Local energies for the Ising model in a tilted field on the complete bipartite graph of 3 + 3 sites

The bonds ⟨ij⟩ are 1–4, 1–5, 1–6, 2–4, 2–5, 2–6, 3–4, 3–5, 3–6. With Pauli matrices, H = Σ J ZᵢZⱼ − Σ h Xᵢ − Σ b Zᵢ. Enclose the lowest eigenvalue E₀ for
  (a) J = 1; h = 4; b = 1
  (b) J = 1; h = 2; b = 2
  (c) J = 1; h = 2; b = 1

Bounds are rounded outwards (lower ones down, upper ones up). Percentages come from the rounded numbers as printed.

(a) No off-diagonal element is positive, so by Perron–Frobenius some ground state is nonnegative and has every symmetry. Up to the site permutations (1 4 2 5 3 6) and (1 2), the amplitudes (with their weights) are ψ₁ on ↑↑↑↑↑↑ (1), ψ₂ on ↓↑↑↑↑↑ (6), ψ₃ on ↓↓↑↑↑↑ (6), ψ₄ on ↓↑↑↓↑↑ (9), ψ₅ on ↓↓↓↑↑↑ (2), ψ₆ on ↓↓↑↓↑↑ (18), ψ₇ on ↓↓↓↓↑↑ (6), ψ₈ on ↓↓↑↓↓↑ (9), ψ₉ on ↓↓↓↓↓↑ (6), ψ₁₀ on ↓↓↓↓↓↓ (1). The weight w counts the configurations that share an amplitude. H is symmetric for the squared norm Σ wψ², and ⟨H⟩ = Σ wψ(Hψ)/Σ wψ². On the amplitudes, H acts as
  (Hψ)₁ = 3ψ₁ − 24ψ₂
  (Hψ)₂ = −4ψ₁ − ψ₂ − 8ψ₃ − 12ψ₄
  (Hψ)₃ = −8ψ₂ − 5ψ₃ − 4ψ₅ − 12ψ₆
  (Hψ)₄ = −8ψ₂ − ψ₄ − 16ψ₆
  (Hψ)₅ = −12ψ₃ − 9ψ₅ − 12ψ₇
  (Hψ)₆ = −4ψ₃ − 8ψ₄ − ψ₆ − 4ψ₇ − 8ψ₈
  (Hψ)₇ = −4ψ₅ − 12ψ₆ − ψ₇ − 8ψ₉
  (Hψ)₈ = −16ψ₆ + 3ψ₈ − 8ψ₉
  (Hψ)₉ = −8ψ₇ − 12ψ₈ + 7ψ₉ − 4ψ₁₀
  (Hψ)₁₀ = −24ψ₉ + 15ψ₁₀
The row sums are −21, −25, −29, −25, −33, −25, −25, −21, −17, −9, so E₀ ≥ −33 (Gershgorin).

For any positive ψ, the lowest level is a weighted average of the entry-by-entry ratios Hψ/ψ, as the overlap of ψ with that nonnegative ground state shows. So the least ratio is a lower bound (Barta), while ⟨H⟩ is an upper bound. ψ = (4, 4, 5, 4, 6, 4, 4, 3, 3, 2) gives Hψ = (−84, −108, −129, −100, −162, −96, −100, −79, −55, −42), with ratios of about −21, −27, −25.8, −25, −27, −24, −25, −26.33, −18.33, −21. The least gives E₀ ≥ −27, and ⟨H⟩ = (−336 − 2592 − 3870 − 3600 − 1944 − 6912 − 2400 − 2133 − 990 − 84)/(16 + 96 + 150 + 144 + 72 + 288 + 96 + 81 + 54 + 4) ≤ −24.8361.

ψ = (11, 12, 15, 11, 19, 11, 11, 9, 7, 5) gives Hψ = (−255, −308, −379, −283, −483, −275, −275, −205, −167, −93), with ratios of about −23.18, −25.67, −25.27, −25.73, −25.42, −25, −25, −22.78, −23.86, −18.6. The least gives E₀ ≥ −283/11 ≥ −25.7273, and ⟨H⟩ = (−2805 − 22176 − 34110 − 28017 − 18354 − 54450 − 18150 − 16605 − 7014 − 465)/(121 + 864 + 1350 + 1089 + 722 + 2178 + 726 + 729 + 294 + 25) ≤ −24.9624.

Hence −25.7273 ≤ E₀ ≤ −24.9624, a gap of 4.8% of the trial energy's depth below the best unsymmetrized configuration (at −9). Numerically (uncertified) E₀ ≈ −25.0080, so the lower bound has 94% of the slack.

(b) Now
  (Hψ)₁ = −3ψ₁ − 12ψ₂
  (Hψ)₂ = −2ψ₁ − 5ψ₂ − 4ψ₃ − 6ψ₄
  (Hψ)₃ = −4ψ₂ − 7ψ₃ − 2ψ₅ − 6ψ₆
  (Hψ)₄ = −4ψ₂ − 3ψ₄ − 8ψ₆
  (Hψ)₅ = −6ψ₃ − 9ψ₅ − 6ψ₇
  (Hψ)₆ = −2ψ₃ − 4ψ₄ − ψ₆ − 2ψ₇ − 4ψ₈
  (Hψ)₇ = −2ψ₅ − 6ψ₆ + ψ₇ − 4ψ₉
  (Hψ)₈ = −8ψ₆ + 5ψ₈ − 4ψ₉
  (Hψ)₉ = −4ψ₇ − 6ψ₈ + 11ψ₉ − 2ψ₁₀
  (Hψ)₁₀ = −12ψ₉ + 21ψ₁₀
The row sums are −15, −17, −19, −15, −21, −13, −11, −7, −1, 9, so E₀ ≥ −21.

ψ = (5, 5, 5, 3, 6, 2, 2, 1, 1, 1) gives Hψ = (−75, −73, −79, −45, −96, −32, −26, −15, −5, 9), with ratios −15, −14.6, −15.8, −15, −16, −16, −13, −15, −5, 9. The least gives E₀ ≥ −16, and ⟨H⟩ = (−375 − 2190 − 2370 − 1215 − 1152 − 1152 − 312 − 135 − 30 + 9)/(25 + 150 + 150 + 81 + 72 + 72 + 24 + 9 + 6 + 1) = −4461/295 ≤ −15.1220.

ψ = (13, 13, 15, 8, 19, 6, 5, 3, 2, 1) gives Hψ = (−195, −199, −231, −124, −291, −90, −77, −41, −18, −3), with ratios of about −15, −15.31, −15.4, −15.5, −15.32, −15, −15.4, −13.67, −9, −3. The least gives E₀ ≥ −31/2 = −15.5, and ⟨H⟩ = (−2535 − 15522 − 20790 − 8928 − 11058 − 9720 − 2310 − 1107 − 216 − 3)/(169 + 1014 + 1350 + 576 + 722 + 648 + 150 + 81 + 24 + 1) ≤ −15.2458.

Hence −15.5 ≤ E₀ ≤ −15.2458, a gap of 4.1% of the trial energy's depth below the best unsymmetrized configuration (at −9). Numerically E₀ ≈ −15.2638, so the lower bound has 93% of the slack.

(c) Now
  (Hψ)₁ = 3ψ₁ − 12ψ₂
  (Hψ)₂ = −2ψ₁ − ψ₂ − 4ψ₃ − 6ψ₄
  (Hψ)₃ = −4ψ₂ − 5ψ₃ − 2ψ₅ − 6ψ₆
  (Hψ)₄ = −4ψ₂ − ψ₄ − 8ψ₆
  (Hψ)₅ = −6ψ₃ − 9ψ₅ − 6ψ₇
  (Hψ)₆ = −2ψ₃ − 4ψ₄ − ψ₆ − 2ψ₇ − 4ψ₈
  (Hψ)₇ = −2ψ₅ − 6ψ₆ − ψ₇ − 4ψ₉
  (Hψ)₈ = −8ψ₆ + 3ψ₈ − 4ψ₉
  (Hψ)₉ = −4ψ₇ − 6ψ₈ + 7ψ₉ − 2ψ₁₀
  (Hψ)₁₀ = −12ψ₉ + 15ψ₁₀
The row sums are −9, −13, −17, −13, −21, −13, −13, −9, −5, 3, so E₀ ≥ −21.

ψ = (2, 2, 3, 2, 5, 2, 2, 2, 1, 1) gives Hψ = (−18, −30, −45, −26, −75, −28, −28, −14, −15, 3), with ratios −9, −15, −15, −13, −15, −14, −14, −7, −15, 3. The least gives E₀ ≥ −15, and ⟨H⟩ = (−36 − 360 − 810 − 468 − 750 − 1008 − 336 − 252 − 90 + 3)/(4 + 24 + 54 + 36 + 50 + 72 + 24 + 36 + 6 + 1) = −4107/307 ≤ −13.3778.

ψ = (5, 6, 10, 5, 18, 5, 6, 3, 3, 2) gives Hψ = (−57, −86, −140, −69, −258, −69, −84, −43, −25, −6), with ratios of about −11.4, −14.33, −14, −13.8, −14.33, −13.8, −14, −14.33, −8.33, −3. The least gives E₀ ≥ −43/3 ≥ −14.3334, and ⟨H⟩ = (−285 − 3096 − 8400 − 3105 − 9288 − 6210 − 3024 − 1161 − 450 − 12)/(25 + 216 + 600 + 225 + 648 + 450 + 216 + 81 + 54 + 4) ≤ −13.9067.

Hence −14.3334 ≤ E₀ ≤ −13.9067, a gap of 8.7% of the trial energy's depth below the best unsymmetrized configuration (at −9). Numerically E₀ ≈ −13.9704, so the lower bound has 85% of the slack.